Testing the textbook uncertainty estimate for a three-term power-law potential in three dimensions

(a) A particle in three dimensions has H = −∇² + V with V = 2r² − r/4 − 6/r (ħ²/2m = 1). E₀ is its lowest energy. The kinetic energy here is at least (9/4)/⟨r²⟩. Let C be the minimum over s > 0 of F = 9/(4s²) + V(s). Prove or refute the claim E₀ ≥ C.
(b) As in (a), with V = 4r² − r/4 − 6/r.
(c) As in (a), with V = 9r² − r/4 − 6/r.

Bounds, including those on C, are rounded outwards (lower ones down, upper ones up). Gaps and percentages come from the rounded numbers as printed.

(a) The ground state has no node, so work among radial states. Here ∇²ψ = ψ″ + 2ψ′/r, with weight r².

Jensen's inequality would settle it if V were convex in r², but −6/r is concave in it. Here F = 2s² − s/4 − 6/s + 9/(4s²), and
  s²(F + 13/4) = 2s⁴ − s³/4 + 13s²/4 − 6s + 9/4 = (s − 2/3)²(2s² + 29s/12 + 121/36) + (20/9)(s − 7/12)² ≥ 0
while F(2/3) = 8/9 − 1/6 − 9 + 81/16 = −463/144 < −3.215. So C is at most that, and at least −13/4 = −3.25.

The state ψ = e^(−ar) has ⟨rⁿ⁺¹⟩/⟨rⁿ⟩ = (n + 3)/(2a), and kinetic energy a². So ⟨H⟩ = a² + 6/a² − 3/(8a) − 6a, which has a minimum near a = 3.17, and a = 3 gives E₀ ≤ 9 + 2/3 − 1/8 − 18 = −203/24 < −8.458. That is less than C, so the claim is false.

A valid lower bound. For real W(r), integrating ‖ψ′ + Wψ‖² by parts gives H = A†A + U, with A = d/dr + W and U = V + div W − W², where div W = W′ + 2W/r (it is enough to treat ψ that vanish near r = 0). As A†A ≥ 0, E₀ ≥ inf U, and a number lies under U if the difference can be written with no negative term. With W = br + a, U = (2 − b²)r² − (2ab + 1/4)r + 3b − a² + (2a − 6)/r, and inf U is largest near a = 3.00 and b = 0.267. For W = r/4 + 3,
  div W = 3/4 + 6/r and W² = r²/16 + 3r/2 + 9
  U = 31r²/16 − 7r/4 − 33/4
  U + 268/31 = 31r²/16 − 7r/4 + 49/124 = (31/16)(r − 14/31)² ≥ 0
so E₀ ≥ −268/31 > −8.646.

So −8.646 ≤ E₀ ≤ −8.458, a gap of 1.9% of the kinetic energy (9.97). Numerically (uncertified) E₀ ≈ −8.5117. On the same scale the lower bound misses it by 1.3%, and the upper by 0.54%. C ≈ −3.2232 lies above the numerical E₀ by 53% of that scale.

(b) Jensen's inequality would settle it if V were convex in r², but −6/r is concave in it. Here F = 4s² − s/4 − 6/s + 9/(4s²), and
  s²(F + 99/40) = 4s⁴ − s³/4 + 99s²/40 − 6s + 9/4 = (s − 3/5)²(4s² + 91s/20 + 3221/600) + (169/150)(s − 69/130)² ≥ 0
while F(3/5) = 36/25 − 3/20 − 10 + 25/4 = −123/50 = −2.46. So C is at most that, and at least −99/40 = −2.475.

The state ψ = e^(−ar) has ⟨rⁿ⁺¹⟩/⟨rⁿ⟩ = (n + 3)/(2a), and kinetic energy a². So ⟨H⟩ = a² + 12/a² − 3/(8a) − 6a, which has a minimum near a = 3.31, and a = 7/2 gives E₀ ≤ 49/4 + 48/49 − 3/28 − 21 = −386/49 < −7.877. That is less than C, so the claim is false.

A valid lower bound. With W = kr + b + a/r, U = (4 − k²)r² − (2bk + 1/4)r − 2ak − b² + 3k + (−2ab + 2b − 6)/r + (a − a²)/r², and inf U is largest near a = 0.00821, b = 2.92 and k = 0.695. For W = 5r/8 + 47/16 + 3/(400r),
  div W = 15/8 + 47/(8r) + 3/(400r²) and W² = 25r²/64 + 235r/64 + 11057/1280 + 141/(3200r) + 9/(160000r²)
  U = 231r²/64 − 251r/64 − 8657/1280 − 541/(3200r) + 1191/(160000r²)
  r²(U + 163/20) = 231r⁴/64 − 251r³/64 + 355r²/256 − 541r/3200 + 1191/160000 = (r − 1/10)²[(231/64)(r − 512/1155)² + 503/369600] + 81r/16000 + 27/80000 ≥ 0
so E₀ ≥ −163/20 = −8.15.

So −8.150 ≤ E₀ ≤ −7.877, a gap of 2.5% of the kinetic energy (10.8). Numerically (uncertified) E₀ ≈ −7.9791. On the same scale the lower bound misses it by 1.6%, and the upper by 0.95%. C ≈ −2.4613 lies above the numerical E₀ by 51% of that scale.

(c) Jensen's inequality would settle it if V were convex in r², but −6/r is concave in it. Here F = 9s² − s/4 − 6/s + 9/(4s²), and
  s²(F + 1) = 9s⁴ − s³/4 + s² − 6s + 9/4 = (s − 1/2)²(9s² + 35s/4 + 7/2) + 4(s − 75/128)² + 7/4096 ≥ 0
while F(1/2) = 9/4 − 1/8 − 12 + 9 = −7/8 < −0.87. So C is at most that, and at least −1.

The state ψ = e^(−ar) has ⟨rⁿ⁺¹⟩/⟨rⁿ⟩ = (n + 3)/(2a), and kinetic energy a². So ⟨H⟩ = a² + 27/a² − 3/(8a) − 6a, which has a minimum near a = 3.58, and a = 7/2 gives E₀ ≤ 49/4 + 108/49 − 3/28 − 21 = −326/49 < −6.65. That is less than C, so the claim is false.

A valid lower bound. With W = kr + b + a/r, U = (9 − k²)r² − (2bk + 1/4)r − 2ak − b² + 3k + (−2ab + 2b − 6)/r + (a − a²)/r², and inf U is largest near a = 0.0132, b = 2.86 and k = 1.38. For W = 11r/8 + 23/8 + 1/(80r),
  div W = 33/8 + 23/(4r) + 1/(80r²) and W² = 121r²/64 + 253r/32 + 83/10 + 23/(320r) + 1/(6400r²)
  U = 455r²/64 − 261r/32 − 167/40 − 103/(320r) + 79/(6400r²)
  r²(U + 85/12) = 455r⁴/64 − 261r³/32 + 349r²/120 − 103r/320 + 79/6400 = (r − 1/2)²[(455/64)(r − 67/910)² + 1291/640640] + (23/528)(r − 9/40)² ≥ 0
so E₀ ≥ −85/12 > −7.09.

So −7.09 ≤ E₀ ≤ −6.65, a gap of 3.6% of the kinetic energy (12.3). Numerically (uncertified) E₀ ≈ −6.829. On the same scale the lower bound misses it by 2.1%, and the upper by 1.5%. C ≈ −0.916 lies above the numerical E₀ by 48% of that scale.